Building a superpotential for a sum of inverse powers in two dimensions, one function at a time

In the continuum in two dimensions, H = −∇² + V(r) (ħ = 1, mass ½), with V(r) = −6/r + 2/r⁴. Bound the lowest level E with m = 0 and with |m| = 1 by factorizing H. Errors are relative to the binding energy.

Bounds are rounded outwards (lower ones down, upper ones up). Errors come from the printed numbers, unless stated otherwise.

For m = 0 and any φ(r), let A = d/dr − 1/(2r) + φ. On reduced radial functions H = A†A + L, where L = V + φ′ + φ/r − φ², so E ≥ inf L (Barta), as A†A ≥ 0. If the solution of Au = 0 has a finite norm and energy, it gives the upper bound ⟨L⟩. Maximizing inf L is a convex problem. Of 28 candidate terms, each step adds the one that does best and can be rounded and proved in interval arithmetic, with near ties going to the shorter formula. A few of the others, picked by rank, are compared with it, using unrounded and uncertified optima. The tables give each step's bounds, L at a few radii, and the time to round and prove the lower bound. Errors are measured from the middle of the node count's interval.

1. Alone, r/(25 + r²) leaves an error of 50%. Using r e^(−0.04r²) instead would make it about the same, and using r e^(−0.2r) instead would make it 1.1 times as large. With φ = 15r/(25 + r²), L = 2/r⁴ − 6/r + 30/(25 + r²) − 255r²/(25 + r²)² ≥ −3.43, tightest at r ≈ 1.2.
2. Adding e^(−2r) removes 84% of the error. That gain would be 98% as large with 1/r², 37% with 1/(0.5 + r) and 19% with r/√(0.25 + r²). With φ = 11.6r/(25 + r²) − 8e^(−2r), L = 2/r⁴ − 6/r + 23.2/(25 + r²) − 157.76r²/(25 + r²)² − 8e^(−2r)/r + 16e^(−2r) + 185.6r e^(−2r)/(25 + r²) − 64e^(−4r) ≥ −2.47, tightest at r ≈ 0.99 and 3.1.
3. Adding r e^(−4r²) removes 71% of the error. That gain would be 48% as large with r e^(−2r), 28% with 1/(1 + r) and 11% with 1/r². With φ = 10.6r/(25 + r²) − 8.7e^(−2r) − 4.6r e^(−4r²), L = 2/r⁴ − 6/r + 21.2/(25 + r²) − 133.56r²/(25 + r²)² − 8.7e^(−2r)/r + 17.4e^(−2r) + 184.44r e^(−2r)/(25 + r²) − 75.69e^(−4r) − 9.2e^(−4r²) + 36.8r²e^(−4r²) + 97.52r²e^(−4r²)/(25 + r²) − 80.04r e^(−2r(1 + 2r)) − 21.16r²e^(−8r²) ≥ −2.338, tightest at r ≈ 0.75, 1.3 and 2.3.

A validated node count gives −2.2833 < E < −2.2832.
step | lower | error | upper | error | L(0.7) | L(1.3) | L(1.9) | L(2.8) | L(5) | time
1 | −3.43 | 50% | ∞ | – | 0.74 | −3.40 | −3.08 | −3.05 | −3.15 | 10 ms
2 | −2.47 | 8.2% | ∞ | – | −0.96 | −2.37 | −2.38 | −2.44 | −2.31 | 30 ms
3 | −2.338 | 2.4% | ∞ | – | −2.282 | −2.333 | −2.329 | −2.326 | −2.107 | 50 ms

Refitting without one term multiplies the final unrounded error by 22 (r/(25 + r²)), 17 (e^(−2r)) and 3.2 (r e^(−4r²)). At step 3 the dual optimum (uncertified), the lowest-energy distribution that these terms can't rule out, puts probabilities 0.056, 0.279 and 0.665 at r ≈ 0.748, 1.32 and 2.26. Its ⟨r⟩ ≈ 1.91 and ⟨V⟩ ≈ −2.89 compare with the true 2.00 and −2.89.

For |m| = 1, L = V + φ′ + 3φ/r − φ².

1. Alone, r/√(4 + r²) leaves an error of 17%. Using r/(4 + r²) instead would make it 1.5 times as large, and using r e^(−0.5r) instead would make it 1.5 times as large. With φ = 1.48r/√(4 + r²), L = 2/r⁴ − 6/r + 5.92/√(4 + r²) − 2.1904r²/(4 + r²) − 1.48r²/(4 + r²)^(3/2) ≥ −2.27, tightest at r ≈ 1.3 and 9.8.
2. Adding e^(−2r) removes 45% of the error. That gain would be 66% as large with 1/r². With φ = 1.417r/√(4 + r²) − 3e^(−2r), L = 2/r⁴ − 6/r + 5.668/√(4 + r²) − 2.007889r²/(4 + r²) − 1.417r²/(4 + r²)^(3/2) − 9e^(−2r)/r + 6e^(−2r) + 8.502r e^(−2r)/√(4 + r²) − 9e^(−4r) ≥ −2.12, tightest at r ≈ 1.1 and 7.3.
3. Adding r e^(−2r) removes 69% of the error. That gain would be 97% as large with r e^(−4r²). With φ = 1.32r/√(4 + r²) − 7e^(−2r) + 2.63r e^(−2r), L = 2/r⁴ − 6/r + 5.28/√(4 + r²) − 1.7424r²/(4 + r²) − 1.32r²/(4 + r²)^(3/2) − 21e^(−2r)/r + 24.52e^(−2r) − 5.26r e^(−2r) + 18.48r e^(−2r)/√(4 + r²) − 6.9432r²e^(−2r)/√(4 + r²) − 49e^(−4r) + 36.82r e^(−4r) − 6.9169r²e^(−4r) ≥ −1.993, tightest at r ≈ 1.0 and 2.2.

A validated node count gives −1.9353 < E < −1.9352.
step | lower | error | upper | error | L(0.7) | L(1.4) | L(2.1) | L(3.1) | L(5) | time
1 | −2.27 | 17% | ∞ | – | 2.24 | −2.26 | −2.13 | −2.14 | −2.22 | 20 ms
2 | −2.12 | 9.5% | ∞ | – | 0.60 | −2.06 | −1.99 | −2.05 | −2.10 | 30 ms
3 | −1.993 | 3.0% | ∞ | – | −0.776 | −1.957 | −1.992 | −1.968 | −1.931 | 50 ms

At step 3 the dual optimum (uncertified), the lowest-energy distribution that these terms can't rule out, puts probabilities 0.156 and 0.844 at r ≈ 0.986 and 2.25. Its ⟨r⟩ ≈ 2.05 and ⟨V⟩ ≈ −2.80 compare with the true 2.22 and −2.73.